Certified correlations of the spin-1 Heisenberg diamond chain

Each cell n ∈ ℤ has spins aₙ, bₙ and cₙ of length 1 (ħ = 1), and

H = Σₙ [aₙ·bₙ + aₙ·cₙ + bₙ·aₙ₊₁ + cₙ·aₙ₊₁ + 2 bₙ·cₙ].

Bound the mean of O = aₙ·bₙ, averaged over n, in every ground state, and then other correlations.

Bounds are rounded outwards (lower ones down, upper ones up). Widths come from the printed bounds.

The spectrum of O runs from −2 to 1. A matrix-product state of bond dimension χ = 48 has energy at most U = −4.8029 per cell. A ground state of H is a trial state for H + tΣₙO, so if that operator's energy is at least L(t), then t⟨O⟩ ≥ L(t) − U.

For t = 1, that operator is the sum of the translates of

K = 2 a₁·b₁ + a₁·c₁ + b₁·a₂ + c₁·a₂ + 2 b₁·c₁.

The lowest sectors of K begin at −6 for total spin 0, −6.137 for 1 and −4.871 for 2. The lowest is a root of λ⁴ + 14λ³ + 66λ² + 119λ + 62. So ⟨O⟩ ≥ (−6.137 + 4.8029)/1 ≥ −1.335.

For t = −0.5, take

K = 0.5 a₁·b₁ + a₁·c₁ + b₁·a₂ + c₁·a₂ + 2 b₁·c₁.

The lowest sectors of K begin at −4.5 for total spin 0, −4.862 for 1 and −4.206 for 2. So ⟨O⟩ ≤ (−4.862 + 4.8029)/(−0.5) ≤ 0.119.

Averaged over translations, any state's density matrix on the consecutive sites a₁, b₁, c₁, a₂, b₂, c₂, a₃ (written a₁…a₃) has equal marginals on its first and last four spins. Minimizing the energy over all such matrices, at round values of t picked with hindsight from the optimization below, gives:

t | L(t) | ⟨O⟩
−0.5 | −4.750 | ≤ −0.105
−0.2 | −4.7594 | ≤ −0.217
−0.1 | −4.8078 | ≤ 0.049
0.2 | −5.0390 | ≥ −1.181
0.5 | −5.352 | ≥ −1.099
1 | −5.976 | ≥ −1.174

With t optimized for each side, and shown rounded, the interval closes as follows. Each row rests on separate certificates, which are not printed. Widths are fractions of the operator's spectral range.

best cluster tried of each length, by L(0) | L(0) | best t (lower, upper) | ⟨O⟩ | width | time
a₁…a₂ | −5.00001 | 0.873, −0.4384 | −1.331 to 0.109 | 48% | 0.3 s
a₁…b₂ | −5.00001 | 0.717, −0.403 | −1.325 to 0.076 | 47% | 0.1 s
a₁…c₂ | −5.00001 | 0.878, −0.46 | −1.228 to −0.049 | 39% | 0.3 s
a₁…a₃ | −4.873 | 0.425, −0.267 | −1.095 to −0.242 | 28% | 2 s

Without any U, a₁…a₃ allows −2 to 1; with U = −2.99999 (χ = 1), −1.950 to 1; with U = −4.473 (χ = 2), −1.475 to 0.526; with U = −4.631 (χ = 4), −1.345 to 0.235; with U = −4.795 (χ = 8), −1.113 to −0.213.

The same method bounds other means. The last two columns, from the density matrix that gives L(0) and from the trial state, are uncertified.

operator | spectral range | proved on a₁…a₃ | width | at L(0) | trial state
aₙ·bₙ | 3 | −1.095 to −0.242 | 28% | −0.718 | −0.701
bₙ·cₙ | 3 | −1.104 to −0.910 | 6.5% | −1.000 | −1.000
(aₙ·bₙ)² | 3 | 1.171 to 1.869 | 23% | 1.467 | 1.515
(bₙ·cₙ)² | 3 | 1 to 1.310 | 10% | 1.000 | 1.000
cₙ·bₙ₊₁ | 3 | −0.310 to 0.614 | 31% | 0.216 | 0.188
aₙ·aₙ₊₁ | 3 | 0.622 to 0.977 | 12% | 0.865 | 0.751
aₙ·bₙ₊₁ | 3 | −0.825 to 0.065 | 30% | −0.429 | −0.288

The signs of ⟨cₙ·bₙ₊₁⟩ and ⟨aₙ·bₙ₊₁⟩ stay open.